Sums of squares for a spin-½ chain with YXY, XX and Z terms

Each site n ∈ ℤ has a spin ½, with Pauli matrices Xₙ, Yₙ, Zₙ, and

H = Σₙ [YₙXₙ₊₁Yₙ₊₂ + 0.25 XₙXₙ₊₁ + 0.5 Zₙ].

Bound the ground-state energy per site, e, by writing H as a constant plus squares.

Bounds are rounded outwards (lower ones down, upper ones up), but values after ≈ are rounded to the nearest. Gaps come from the printed numbers.

Term by term, e ≥ −1.75. Anticommuting terms do better: (Y₁X₂Y₃ + 0.25X₁X₂ + 0.5Z₁)² = 1.3125, so e ≥ −√1.3125 ≥ −1.146.

A square A†A has a nonnegative mean, and a Pauli string's lies in [−1, 1]. Write ≃ for equality once summed over translates.
A = 4Y₁X₂Y₃ − 4Y₂X₃Y₄ + Y₂Y₃X₄ has A†A = 33 − 8Z₃Z₄ − 32Y₁Z₂Z₃Y₄ ≃ 33 − 8Z₁Z₂ − 32Y₁Z₂Z₃Y₄.
B = 9 + 2Z₂ + 2Z₃ + 2X₂X₃ + 4Y₁X₂Y₃ + 4Y₂X₃Y₄ has B†B = 125 + 36Z₂ + 36Z₃ + 36X₂X₃ + 8Z₂Z₃ + 72Y₁X₂Y₃ + 72Y₂X₃Y₄ + 32Y₁Z₂Z₃Y₄ ≃ 125 + 72Z₁ + 36X₁X₂ + 8Z₁Z₂ + 144Y₁X₂Y₃ + 32Y₁Z₂Z₃Y₄.
The summand of H is then ≃ (1/144) A†A + (1/144) B†B − 79/72, so e ≥ −79/72 ≈ −1.0972.

Matrix-product states of bond dimension χ give e ≤ −0.679 (χ = 2), −1.041 (χ = 4) and −1.0509 (χ = 8 to 32). From its unrounded means, the best has ⟨A†A⟩ = 1.74 and ⟨B†B⟩ = 4.92. With their weights these contribute 0.0121 + 0.0342 = 0.0463, which up to rounding is its excess over −79/72. The best product state found has −0.6219, which puts the correlation energy at about 0.4290. Gaps to −1.0509 below are fractions of that.

A semidefinite program finds the best squares built from all strings, of limited length, in a window of sites, with leftover terms of H bounded by their size:

most factors | most sites spanned | window | strings | e ≥ | gap | time
1 | 1 | 4 | 13 | −1.536 | 113% | 0.01 s
1 | 1 | 12 | 37 | −1.533 | 112% | 0.03 s
2 | 2 | 4 | 40 | −1.079 | 6.6% | 0.03 s
2 | 2 | 10 | 112 | −1.064 | 3.1% | 0.3 s
2 | 3 | 6 | 100 | −1.0571 | 1.4% | 0.2 s
3 | 3 | 4 | 112 | −1.077 | 6.1% | 0.1 s
3 | 3 | 6 | 208 | −1.0548 | 0.91% | 2 s
2 | 3 | 10 | 184 | −1.0549 | 0.93% | 2 s

So −1.0548 ≤ e ≤ −1.0509. The lower bound comes from the row (3, 3, 6), by a separate certificate that is not printed. The row (2, 3, 6) falls from −1.0571 to −1.0581 when the squares may not use Yₙ anywhere, −1.0577 without YₙZₙ₊₁, −1.0577 without ZₙYₙ₊₁, −1.0576 without YₙYₙ₊₁, −1.0576 without Xₙ, −1.0575 without XₙYₙ₊₁, −1.0575 without YₙXₙ₊₁ and −1.0575 without XₙXₙ₊₁. Other strings, which it uses no more than these, were not tested.

uncertified mean | best row's optimum | trial state
YₙXₙ₊₁Yₙ₊₂ | −0.933 | −0.946
XₙXₙ₊₁ | −0.074 | −0.065
Zₙ | −0.206 | −0.178
ZₙZₙ₊₁ | 0.122 | 0.061
YₙZₙ₊₁Zₙ₊₂Yₙ₊₃ | 0.949 | 0.962